Two strictly correlated electrons in a double dot

In the continuous plane, the density ρ is a sum of normalized Gaussians ∝ exp(−a|r − R|²) with centres R on the z axis: weight 1.5 with a = 1 at z = 0 and weight 0.5 with a = 1 at z = 4. At distance d the two electrons repel with 1/d. V is the least mean repulsion of any plan, a joint distribution of their positions with density ρ.

Bounds on V are rounded outwards (lower ones down, upper ones up). Percentages come from the printed numbers.

Let s be the distance from the z axis. Each electron has ⟨z⟩ = 1, a variance of 3.50 in z, and ⟨s²⟩ = 0.500. The mean d² is at most 4(3.50 + 0.500), which would need a fixed centre of mass. As 1/d is falling and convex in d², V ≥ 0.250, which misses by 28% of V (in percentages, the best upper bound below stands for V). Independent electrons would repel by 0.881 (uncertified).

Putting them on opposite sides of the axis keeps ρ and maximizes d² = (z − z′)² + (s + s′)², which leaves a transport problem in the half-plane of (z, s). On a mesh, a plan that pairs cells gives an upper bound. A bilinear Kantorovich potential with u(r) + u(r′) ≤ 1/d everywhere gives V ≥ ∫ρu. Both allow for the curvature of 1/d, at most 2/d³, inside the cells, and for the density beyond the mesh.
cells | V ≥ | V ≤ | gap/V | time
18×6 | 0.306 | 0.352 | 13% | 0.2 s
30×10 | 0.3371 | 0.3472 | 2.9% | 0.5 s
48×16 | 0.34288 | 0.34583 | 0.85% | 3 s
72×24 | 0.34422 | 0.34536 | 0.33% | 22 s
108×36 | 0.34469 | 0.34516 | 0.14% | 230 s

Moving the dots, with their shapes fixed (72×24 cells):
centres | V ≥ | V ≤
0, 1 | 0.5203 | 0.5224
0, 2 | 0.4394 | 0.4409
0, 6 | 0.3052 | 0.3064

The rest is uncertified, from the finest mesh. For an electron at a given z, the table has the density per unit length, the mean number to its left, its partner's mean position and distance, u on and off the axis, and half the Hartree potential on the axis, which an independent partner would give. Only the potentials' slopes are comparable.
z | per length | number to the left | partner's z | distance | u, s = 0 | u, s = 0.6 | ½v_H
−1 | 0.31 | 0.12 | 0.9 | 2.1 | 0.230 | 0.195 | 0.91
−0.5 | 0.66 | 0.36 | 2.0 | 3.0 | 0.301 | 0.283 | 1.23
0 | 0.85 | 0.75 | 2.7 | 3.5 | 0.331 | 0.324 | 1.39
0.5 | 0.66 | 1.14 | 1.0 | 3.1 | 0.355 | 0.310 | 1.25
1 | 0.31 | 1.38 | −0.8 | 2.2 | 0.268 | 0.228 | 0.94
1.5 | 0.09 | 1.47 | −0.7 | 2.4 | 0.163 | 0.140 | 0.68
2 | 0.02 | 1.50 | −0.6 | 2.8 | 0.083 | 0.070 | 0.55
2.5 | 0.03 | 1.51 | −0.6 | 3.3 | 0.026 | 0.018 | 0.51
3 | 0.10 | 1.54 | −0.5 | 3.6 | −0.017 | −0.023 | 0.54
3.5 | 0.22 | 1.62 | −0.3 | 4.0 | −0.051 | −0.056 | 0.61
4 | 0.28 | 1.75 | −0.1 | 4.2 | −0.082 | −0.086 | 0.63
4.5 | 0.22 | 1.88 | 0.2 | 4.4 | −0.109 | −0.112 | 0.56
5 | 0.10 | 1.96 | 0.4 | 4.7 | −0.133 | −0.136 | 0.44

The plan has a correlation coefficient of −0.38 along the axis and −0.77 across it. Its mean d² is 11.4, against the limit of 16.0, and d has mean 3.22 and spread 1.0. With 1.50 electrons below z = 2, both lie on one side of it with probability 0.50; the least possible is 0.50, and independence gives 0.63.